The ¹S terms of f⁶ with a reversed quadrupole force: a test of Hund's first rule by pair counting

Six electrons occupy the 14 states of one l = 3 shell, without spin–orbit coupling. They interact with the Slater–Condon parameters F₂ = −20, F₄ = 9 and F₆ = 1 (F₂ = F²/225, F₄ = F⁴/1089, F₆ = F⁶/7361.64, and F⁰ is dropped). Bound E, the lowest of the four ¹S terms, and compare it with the term that Hund's rules pick.

Bounds are rounded outwards (lower ones down, upper ones up), and the certificate's collected terms down. Gaps and percentages come from the printed numbers.

H = Σ V_λ n_λ, where n_λ counts the pairs of orbital angular momentum λ, and the V_λ for λ = 0, 1, … are
¹S: 60 F₂ + 198 F₄ + 1716 F₆ = 2298
³P: 45 F₂ + 33 F₄ − 1287 F₆ = −1890
¹D: 19 F₂ − 99 F₄ + 715 F₆ = −556
³F: −10 F₂ − 33 F₄ − 286 F₆ = −383
¹G: −30 F₂ + 97 F₄ + 78 F₆ = 1551
³H: −25 F₂ − 51 F₄ − 13 F₆ = 28
¹I: 25 F₂ + 9 F₄ + F₆ = −418
Hund's term ⁷F occurs once and contains the determinant with m = 3, 2, 1, 0, −1, −2 up. That has n₁ = 15/7, n₃ = 5 and n₅ = 55/7, so E(⁷F) = −5745.

Minimizing ⟨H⟩ over mean n_λ ≥ 0, under conditions that every state obeys, bounds E from below. Of the 15 pairs, spin 0 makes Y = n₁ + n₃ + n₅ = S(S + 1)/2 + 3·6·4/8 = 9 triplets. L = 0 fixes X = 2 n₁ + 6 n₂ + 12 n₃ + 20 n₄ + 30 n₅ + 42 n₆ at 0 + 6·4·12 = 288. So E ≥ −18285, at n₁ = 117/14, n₅ = 9/14 and n₆ = 6. The squares of the charge and spin multipoles of rank k ≤ 6 can't be negative: G_k = 6 + 2 Σ R_k n_λ ≥ 0 and G′_k = 18 + 2 (Σ_(λ odd) − 3 Σ_(λ even)) R_k n_λ ≥ 0, with the 6j symbol R_k = 7(−1)^λ{3 3 λ; 3 3 k}. With v particles unpaired (the seniority), the quasi-spin Casimir gives n₀ = (6 − v)(10 − v)/28. The levels divide into 1 with v = 0, 1 with v = 4 and 2 with v = 6, so n₀ ≤ 15/7.

Each step imposes the violated condition that raises the bound most. Bounds come from the unrounded minima.
1. G₆ = 6 + (1716 n₀ − 1287 n₁ + 715 n₂ − 286 n₃ + 78 n₄ − 13 n₅ + n₆)/858 is −85/13 there. Imposing G₆ ≥ 0 gives E ≥ −12733, at n₁ ≈ 5.29, n₂ ≈ 2.39, n₅ ≈ 3.71 and n₆ ≈ 3.61. In its place, G′₁ (which was −24) would give −13629 and G₃ (which was −1.0) would give −17874.
2. G₃ = 6 − (6 n₀ + 3 n₁ − n₂ − 3 n₃ − n₄ + 3 n₅ − n₆)/3 is −1 there. Imposing G₃ ≥ 0 gives E ≥ −12592, at n₁ ≈ 5.12, n₂ ≈ 2.27, n₃ = 1/2, n₅ ≈ 3.38 and n₆ ≈ 3.73.
Now all 12 hold. For a certificate, subtract the conditions with rounded multipliers, collect terms, and give all 15 pairs the lowest coefficient:
H ≥ H − 849.2 G₆ − 140.8 G₃ − 929.1 (Y − 9) − 23.46 (X − 288)
≥ 9178.38 + 881.20 n₀ − 1451.42 n₁ − 1451.36 n₂ − 1451.36 n₃ + 957.66 n₄ − 1451.24 n₅ − 1451.25 n₆
≥ 9178.38 − 15·1451.42 ≥ −12593. The unrounded certificate, which isn't printed, proves the stronger −12592.

The best ¹S vector in 119 determinants, with n_λ ≈ 0.40, 3.43, 1.22, 2.62, 1.37, 2.96, 3.01, gives E ≤ −6278. Its excess of 6315 over −12593 comes from the certificate's terms (multiplier times value in the unrounded state), led by 2409.08·1.37 for n₄ (52%), 849.2·1.89 for G₆ (25%), 2332.62·0.403 for n₀ (15%) and 140.8·3.29 for G₃ (7%). The other 1% is rounding. The linear program (1 ms) leaves a gap of 1185% of 533, that vector's distance to ⁷F. For O cubic in the fermion operators, O†O + OO† ≥ 0 has no three-body part. These T1 and T2 conditions (80 ms) raise the bound to −10001 (gap 698%).
So −4256 ≤ E − E(⁷F) ≤ −533, with the lower bound from the run with T1 and T2, whose own certificate isn't printed. The trial state proves that ⁷F isn't the ground term.

Lower and upper bounds on the lowest term of each of these types, measured from ⁷F:
term | how many | linear program | + T1, T2 | at most
¹S | 4 | −6847 | −4256 | −533
¹P | 1 | −6800 | −4017 | 1832
¹D | 6 | −6706 | −4154 | −665
¹F | 4 | −6565 | −3822 | −77
¹G | 8 | −6378 | −3377 | −1851
¹H | 4 | −5903 | −2790 | −244
¹I | 7 | −5275 | −2062 | −488
¹K | 3 | −4543 | −1192 | 1653
¹L | 4 | −3705 | −137 | 1033